The transverse-field Ising model on a 7-site fragment of the face-centred cubic lattice, at Γ = 2

With Pauli matrices on 7 sites, H = C − Γ Σ Xᵢ and C = Σ J ZᵢZⱼ over 8 bonds:
J = 1 on 1–3, 3–5, 4–6, 5–6, 6–7
J = −1 on 2–4, 2–6, 2–7
Bound the lowest energy E₀.

Bounds are rounded outwards (lower ones down, upper ones up), and the values g(b) are rounded down before they are summed. Errors come from the printed bounds.

C is least, −6, in 2 configurations, such as {3,6} down, which frustrates 2–6. So −6 − 7×2 = −20 ≤ E₀ ≤ −14, the energy with every X = 1. Give each site half of its bonds' energy, of size at most ½Σ|J|. Xᵢ anticommutes with that, so E₀ ≥ −√(2² + 0.5²) − 4×√(2² + 1²) − √(2² + 1.5²) − √(2² + 2²) ≥ −16.335.

No off-diagonal element is positive, so E₀ ≥ min Hψ/ψ over configurations, for any ψ > 0 (Barta). Take ψ = r^(C/2) with r = 0.805. If flipping site i raises C by 2bᵢ, then Hψ/ψ = Σ g(bᵢ) with g(b) = −b/2 − 2×0.805ᵇ, which is at least −2.84 at b = 4, −2.544 at 3, −2.297 at 2, −2.11 at 1, −2 at 0, −1.985 at −1, −2.087 at −2, −2.334 at −3, −2.763 at −4. The worst configuration at each value of C:
C | configurations | down spins of the worst | Hψ/ψ
−6 | 2 | {3,6} | 5g(2) + 2g(1) ≥ −15.705
−4 | 14 | {2,3,6} | g(4) + 2g(2) + g(1) + 2g(0) + g(−1) ≥ −15.529
−2 | 34 | {1,2,3,6} | g(4) + g(2) + 3g(0) + 2g(−1) ≥ −15.107
0 | 38 | {2,6} | g(4) + 3g(0) + 2g(−1) + g(−2) ≥ −14.897
2 | 22 | {1,2,5} | 2g(2) + g(1) + 3g(−2) + g(−3) ≥ −15.299
4 | 10 | {2,3} | g(2) + g(1) + g(0) + 2g(−2) + g(−3) + g(−4) ≥ −15.678
6 | 6 | {1,2} | g(1) + g(0) + 3g(−2) + g(−3) + g(−4) ≥ −15.468
8 | 2 | {2} | g(−1) + 4g(−2) + g(−3) + g(−4) ≥ −15.43
So Barta's bound is E₀ ≥ −15.705.

The eigenvector certifies −14.87369 ≤ E₀ ≤ −14.87368. It has mean X ≈ 0.94, and weight ≈ 0.064 on the 2 minima of C. Optimized Barta and Rayleigh bounds, with sizes counted after symmetry, and errors from that upper end relative to the 0.87368 that it gains below −14:
  log ψ ∝ C (1 parameter): −15.693 (94%) and −14.857 (1.9%)
  a weight per bond (6 parameters): −15.407 (61%) and −14.862 (1.3%)
  + ZᵢZⱼ at distance 2 (11 parameters): −14.963 (10%) and −14.87329 (0.045%)
  + all ZᵢZⱼ (16 parameters): −14.916 (4.8%) and −14.87358 (0.011%)
  + any function of each bᵢ (19 parameters): −14.890 (1.9%) and −14.87366 (<0.01%)
Minimizing ⟨H⟩ subject only to ⟨O†O⟩ ≥ 0 needs no enumeration. It gives −14.906 (3.7%; 54 moments) with O spanned by 1 and single Paulis, −14.906 (3.7%; 89 moments) with bond ZZ too and −14.87373 (<0.01%; 373 moments, 0.1 s) with all bond strings.

The two simple lower bounds at other fields, each retuned, with wC shared out among the sites and the rest bounded by C's minimum:
Γ | w | anticommutation ≥ | r | Barta ≥ | E₀ ≤
0.25 | 0.25 | −7.21 | 0.47 | −6.52 | −6.14
1 | 0.95 | −10.82 | 0.691 | −9.78 | −8.65
3 | 1 | −22.66 | 0.8583 | −22.21 | −21.60
10 | 1 | −70.53 | 0.9523 | −70.39 | −70.19